Where Temple's bound loses for ¹Σ⁺ and ³Π in BH₃⁶⁺ (line with spacings R, 3R/2 and R, R = 1.25 bohr)

Two electrons move in the continuum around fixed nuclei: H(1), B, H(2) and H(3) lie on a line in that order, with spacings R, 3R/2 and R, where R = 1.25. In atomic units Ĥ = h₁ + h₂ + 1/r₁₂, with h = −∇²/2 − 1/r_H(1) − 5/r_B − 1/r_H(2) − 1/r_H(3). Energies omit the nuclear repulsion, 1/1.25 + 5/1.25 + 5/1.875 + 1/3.125 + 5/3.125 + 1/4.375 ≈ 9.615. The point group is C∞v, of whose rotations about the z axis only multiples of 45° are used to sort the states. In each of the sectors ¹Σ⁺ (totally symmetric) and ³Π (transforming like x), the levels are E₀ ≤ E₁ ≤ …, with each multiplet counted once. How is a trial function's residual spread over kinetic energy, and what does weighting it gain?

Bounds are rounded outwards (lower ones and ρ down, upper ones up), and gaps and percentages come from the printed numbers. Gaps, w and w·m are rounded up, and shares of ‖r‖² down.

Certified lower bounds on the levels of h include −14.169 (1σ), −5.084 (2σ), −4.782 (3σ), −4.633 (1π), −2.831 (2π) and −2.497 (3π). Their sums bound the levels of Ĥ, as the repulsion is positive. Bazley's projection, 1/r₁₂ ≥ (Q r₁₂ Q)⁻¹ with Q spanned by the pairs of 46 orbitals, restores part of it:

sector | some low configurations without repulsion | Bazley's E₀ ≥ | Bazley's E₁ ≥
¹Σ⁺ | (1σ)² −28.338, 1σ 2σ −19.253, 1σ 3σ −18.951 | −25.566 | −18.139
³Π | 1σ 1π −18.802, 1σ 2π −17.000, 1σ 3π −16.666 | −17.712 | −16.420

For a normalized ψ of K symmetrized correlated Gaussians, λ = ⟨Ĥ⟩ is an upper bound and r = (Ĥ − λ)ψ is the residual. If λ < ρ ≤ E₁, then (Ĥ − E₀)(Ĥ − ρ) ≥ 0, which gives Temple's E₀ ≥ λ − ‖r‖²/(ρ − λ). Even with half its kinetic energy, h is certified to stay above −30. So with T the electrons' kinetic energy and any s > 0, Ĥ + c ≥ (T + s)/2 for c = 60 + s/2. Dividing the product by Ĥ + c discounts the residual's short wavelengths, and gives the weighted bound E₀ ≥ λ − μ(ρ + c)/(ρ − λ) for a certified μ ≥ 2⟨r|(T + s)⁻¹|r⟩. Both norms are rounded up far enough to cover the rounding of λ.

Both norms come from m(t) = ⟨r|exp(−tT)|r⟩, in which kinetic energies above about 1/t are damped: ‖r‖² = m(0), and μ must be at least 2∫exp(−st)m(t)dt over t > 0. That integrand is convex, so trapezoids overestimate it, and any μ ≥ Σ w·m will do. The weight w is exp(−st) times the lengths of the intervals beside t, with 2/s for the unbounded one. Each sector's first table has m for several bases, and that sum for the largest, all rounded up. Its second compares some smaller bases' gaps with their error, estimated by the height δ of their λ above the best one.

¹Σ⁺ has ρ = −18.139, s = 20 and c = 70:

t | m, K = 8 | m, K = 32 | m, K = 128 | w | w·m
0 | 97.7 | 12.5 | 2.95 | 5.00×10⁻⁸ | 1.48×10⁻⁷
5×10⁻⁸ | not computed | not computed | 0.639 | 2.00×10⁻⁷ | 1.28×10⁻⁷
2×10⁻⁷ | not computed | not computed | 0.146 | 9.50×10⁻⁷ | 1.39×10⁻⁷
1×10⁻⁶ | not computed | 2.95 | 0.0164 | 4.80×10⁻⁶ | 7.88×10⁻⁸
5×10⁻⁶ | not computed | 1.04 | 0.00313 | 1.90×10⁻⁵ | 5.95×10⁻⁸
2×10⁻⁵ | 44.0 | 0.394 | 0.00118 | 9.50×10⁻⁵ | 1.13×10⁻⁷
0.0001 | 15.1 | 0.0896 | 0.000414 | 0.000480 | 1.99×10⁻⁷
0.0005 | 3.19 | 0.0217 | 0.000145 | 0.00189 | 2.75×10⁻⁷
0.002 | 0.849 | 0.00599 | 4.62×10⁻⁵ | 0.00913 | 4.22×10⁻⁷
0.01 | 0.129 | 0.00135 | 7.18×10⁻⁶ | 0.0393 | 2.83×10⁻⁷
0.05 | 0.0217 | 0.000232 | 6.64×10⁻⁷ | 0.0516 | 3.43×10⁻⁸

The sum is at most 1.88×10⁻⁶. With μ = 1.88×10⁻⁶ and λ = −25.3391241 the gap is 1.88×10⁻⁶·51.861/7.2001241 ≤ 0.0000136, against Temple's 2.95/7.2001241 ≤ 0.410. So E₀ ∈ [−25.3391377, −25.3391241].

K | λ | δ | ‖r‖² | μ | Temple gap/δ | weighted gap/δ
2 | −24.812 | 0.527 | 299 | 1.10 | 85 | 16
4 | −25.220 | 0.119 | 187 | 0.260 | 222 | 16
8 | −25.325 | 0.0141 | 97.7 | 0.0335 | 964 | 17
16 | −25.3376 | 0.00152 | 42.9 | 0.00360 | 3921 | 17
32 | −25.33900 | 0.000124 | 12.5 | 0.000288 | 14001 | 17

³Π has ρ = −16.42, s = 20 and c = 70 (its Gaussians also reach ³Φ, which Bazley's bound puts above −15.609):

t | m, K = 16 | m, K = 64 | m, K = 256 | w | w·m
0 | 34.4 | 7.18 | 3.51 | 2.00×10⁻⁷ | 7.02×10⁻⁷
2×10⁻⁷ | not computed | not computed | 0.889 | 1.00×10⁻⁶ | 8.89×10⁻⁷
1×10⁻⁶ | not computed | 1.61 | 0.165 | 4.80×10⁻⁶ | 7.92×10⁻⁷
5×10⁻⁶ | not computed | 0.410 | 0.0246 | 1.90×10⁻⁵ | 4.68×10⁻⁷
2×10⁻⁵ | 9.08 | 0.156 | 0.00835 | 9.50×10⁻⁵ | 7.94×10⁻⁷
0.0001 | 2.54 | 0.0427 | 0.00268 | 0.000480 | 1.29×10⁻⁶
0.0005 | 0.742 | 0.0132 | 0.000873 | 0.00189 | 1.65×10⁻⁶
0.002 | 0.230 | 0.00479 | 0.000309 | 0.00913 | 2.83×10⁻⁶
0.01 | 0.0505 | 0.00120 | 8.76×10⁻⁵ | 0.0393 | 3.45×10⁻⁶
0.05 | 0.00999 | 0.000196 | 1.63×10⁻⁵ | 0.0516 | 8.42×10⁻⁷

The sum is at most 1.38×10⁻⁵. With μ = 1.38×10⁻⁵ and λ = −17.686572 the gap is 1.38×10⁻⁵·53.58/1.266572 ≤ 0.000584, against Temple's 3.51/1.266572 ≤ 2.78. So E₀ ∈ [−17.687156, −17.686572].

K | λ | δ | ‖r‖² | μ | Temple gap/δ | weighted gap/δ
2 | −17.164 | 0.523 | 176 | 0.793 | 452 | 109
4 | −17.551 | 0.136 | 127 | 0.226 | 826 | 79
8 | −17.662 | 0.0246 | 69.1 | 0.0373 | 2262 | 65

At most 2.72 m(t) of ‖r‖² can lie at kinetic energies T < 1/t, so the rest lies higher. That share is shown for the largest basis, using a lower bound on its ‖r‖². The table also gives the factors by which the error and the two norms fall as K grows, and the enclosure's width relative to the ionization energy (the ion's ground energy, from a separate trial function, less this level's upper bound: −14.154 + 25.339 = 11.185 for ¹Σ⁺, −14.154 + 17.686 = 3.532 for ³Π).

sector | share of ‖r‖² | K | δ falls by | μ by | ‖r‖² by | width | seconds for the largest basis
¹Σ⁺ | 1 − 2.72·0.146/2.94 ≥ 86% at T > 5000000 | 8 → 32 | 114 | 116 | 7.8 | 0.00012% | 9.9
³Π | 1 − 2.72·0.165/3.50 ≥ 87% at T > 1000000 | 2 → 8 | 21 | 21 | 2.5 | 0.017% | 61